Bounds on the magnetization curve of the spin-1 Heisenberg antiferromagnet on the trellis lattice, J = (1, 2/3, 1)

Spins 1 sit on the infinite trellis lattice (3³.4²). Its 2D cell has two sites (A1, A2), and A1(1,0) is A1 shifted by (1,0) cells. Each cell's five bonds form three symmetry classes:
class 1, J₁ = 1: A1–A1(1,0), A2–A2(1,0) (making chains)
class 2, J₂ = 2/3: A1–A2, A1–A2(1,0) (making chains)
class 3, J₃ = 1: A1–A2(0,1) (making dimers)
H = Σ J Sᵢ·Sⱼ − h Σ Sᶻᵢ counts each bond once, with ħ = 1. Bound the ground-state energy per site e at every h ≥ 0, and the field h* at which all spins become polarized.

Decimal bounds and ranges are rounded outwards (lower ends down, upper ends up), the cone's coefficient of sin²θ up and its highest h down. Gaps and the trial energy's size come from the rounded bounds.

Let c₁, c₂, c₃ be the mean of ⟨S·S⟩ over each class, and m that of ⟨Sᶻ⟩. Then e = c₁ + (2/3)c₂ + (1/2)c₃ − hm. A piece with total spin T has Tᶻ ≤ T, so any rising line under its levels, plotted against T, is an operator inequality in Tᶻ. Averaged over the piece's symmetry copies, it holds for these means in any state. S₁, S₂, … are a piece's spins as listed, and a sum of spins shares its letter with its quantum number.

The bond A1–A1(1,0) has levels −2, −1, 1 at T = 0, 1, 2, so c₁ ≥ max[−2, 2m − 2, 4m − 3].
The bond A1–A2 likewise gives c₂ ≥ max[−2, 2m − 2, 4m − 3].
The bond A1–A2(0,1) likewise gives c₃ ≥ max[−2, 2m − 2, 4m − 3].
(a) On the triangle {A1, A2, A2(1,0)}, T = S₁+S₂+S₃ gives S₁·S₂ + S₁·S₃ + S₂·S₃ = (1/2)T(T+1) − 3. Its lowest level for each T is −3, −2, 0, 3 at T = 0, 1, 2, 3, and Tᶻ averages to 3m. So
  c₁ + 2c₂ ≥ max[−3, 3m − 3, 6m − 4, 9m − 6].
(b) On the square {A1, A2(1,1), A1(1,0), A2(0,1)} (opposite corners first), K = S₁+S₂, L = S₃+S₄ and T = K+L give K·L = (1/2)T(T+1) − (1/2)L(L+1) − (1/2)K(K+1). Its lowest level for each T is −6, −5, −3, 0, 4 at T = 0, 1, 2, 3, 4, and Tᶻ averages to 4m. So
  2c₁ + 2c₃ ≥ max[−6, 4m − 6, 8m − 7, 12m − 9, 16m − 12].
(c) On the 5-site piece {A1, A1(1,0), A2(0,1), A2, A1(−1,0)}, K = S₄+S₅, L = S₂+S₃+K and T = S₁+L give 2S₁·L + S₄·S₅ = T(T+1) − L(L+1) + (1/2)K(K+1) − 4. Its lowest level for each T is −6, −8, −9, −9, −1, 9 at T = 0, 1, 2, 3, 4, 5, and Tᶻ averages to 5m. So
  4c₁ + 3c₂ + 2c₃ ≥ max[−9, 40m − 33, 50m − 41].

Minimizing e under these, with c₁ ≤ 1, c₂ ≤ 1, c₃ ≤ 1 and |m| ≤ 1, gives a broken line:
h | optimal c₁, c₂, c₃ | optimal m | e ≥
0 to 2/9 | −2, 1/3, −1 | 0 | −41/18
2/9 to 1/3 | −3/2, −1/3, −1 | 1/4 | −20/9 − (1/4)h
1/3 to 10/3 | −40/27, −10/27, −53/54 | 7/27 | −719/324 − (7/27)h
10/3 to 13/3 | −4/3, −1/3, −5/6 | 1/3 | −71/36 − (1/3)h
13/3 to 17/3 | −1, 0, −1/2 | 1/2 | −5/4 − (1/2)h
17/3 to 20/3 | −1/3, 1/6, −1/6 | 2/3 | −11/36 − (2/3)h
20/3 to 23/3 | 0, 3/8, 0 | 3/4 | 1/4 − (3/4)h
above 23/3 | 1, 1, 1 | 1 | 13/6 − h
As e is concave in h, and its slope is at least −1, only the corners need proof, each by a positive combination of the inequalities. For example:
  h = 0: e = (1/18)c₁ + (1/18)(c₁ + c₃) + (2/9)(4c₁ + 3c₂ + 2c₃) ≥ −1/9 − 1/6 − 2 = −41/18
  h = 13/3: e = (1/6)(c₁ − 2m) + (1/3)(c₁ + 2c₂ − 6m) + (1/2)(c₁ + c₃ − 4m) ≥ −1/3 − 4/3 − 7/4 = −41/12
  h = 23/3: e = (2/3)(c₁ − 4m) + (1/2)(c₃ − 4m) + (1/3)(c₁ + 2c₂ − 9m) ≥ −2 − 3/2 − 2 = −11/2

Trial states give upper bounds. In the cone state the spins have azimuth 0° at A1, 90° at A2, advancing by 165° and 90° per cell along the axes, and one polar angle θ. So e ≤ −1.5521 sin²θ + (13/6) cos²θ − h cos θ, which is least at cos θ ≈ 0.1345 h, up to 1.
State 1 has all spins up: c₁ = 1, c₂ = 1, c₃ = 1 and m = 1, so e ≤ 13/6 − h.

The pieces are added one at a time below. Gaps are relative to 1.552, the size of the trial energy at h = 0. The last column is what the inequalities allow once e is at most the trial energy, before that is rounded.
h | e ≥ from bonds | with (a) | with (b) | with (c) | e ≤ | gap | m over its saturated value
0 | −4.334 | −3.334 | −2.834 | −2.278 | −1.552 (cone) | 47% | ≤ 0.44
2 | −4.334 | −3.334 | −2.834 | −2.738 | −1.821 (cone) | 59% | ≤ 0.62
4 | −4.334 | −3.556 | −3.306 | −3.306 | −2.627 (cone) | 44% | 0.09 to 0.79
6 | −5.167 | −4.500 | −4.306 | −4.306 | −3.972 (cone) | 22% | 0.33 to 0.92

Above h = 23/3 the lower bound equals the polarized state's energy, so h* ≤ 23/3. The cone is lower than that state up to h = 7.437. So 7.437 ≤ h* ≤ 7.667.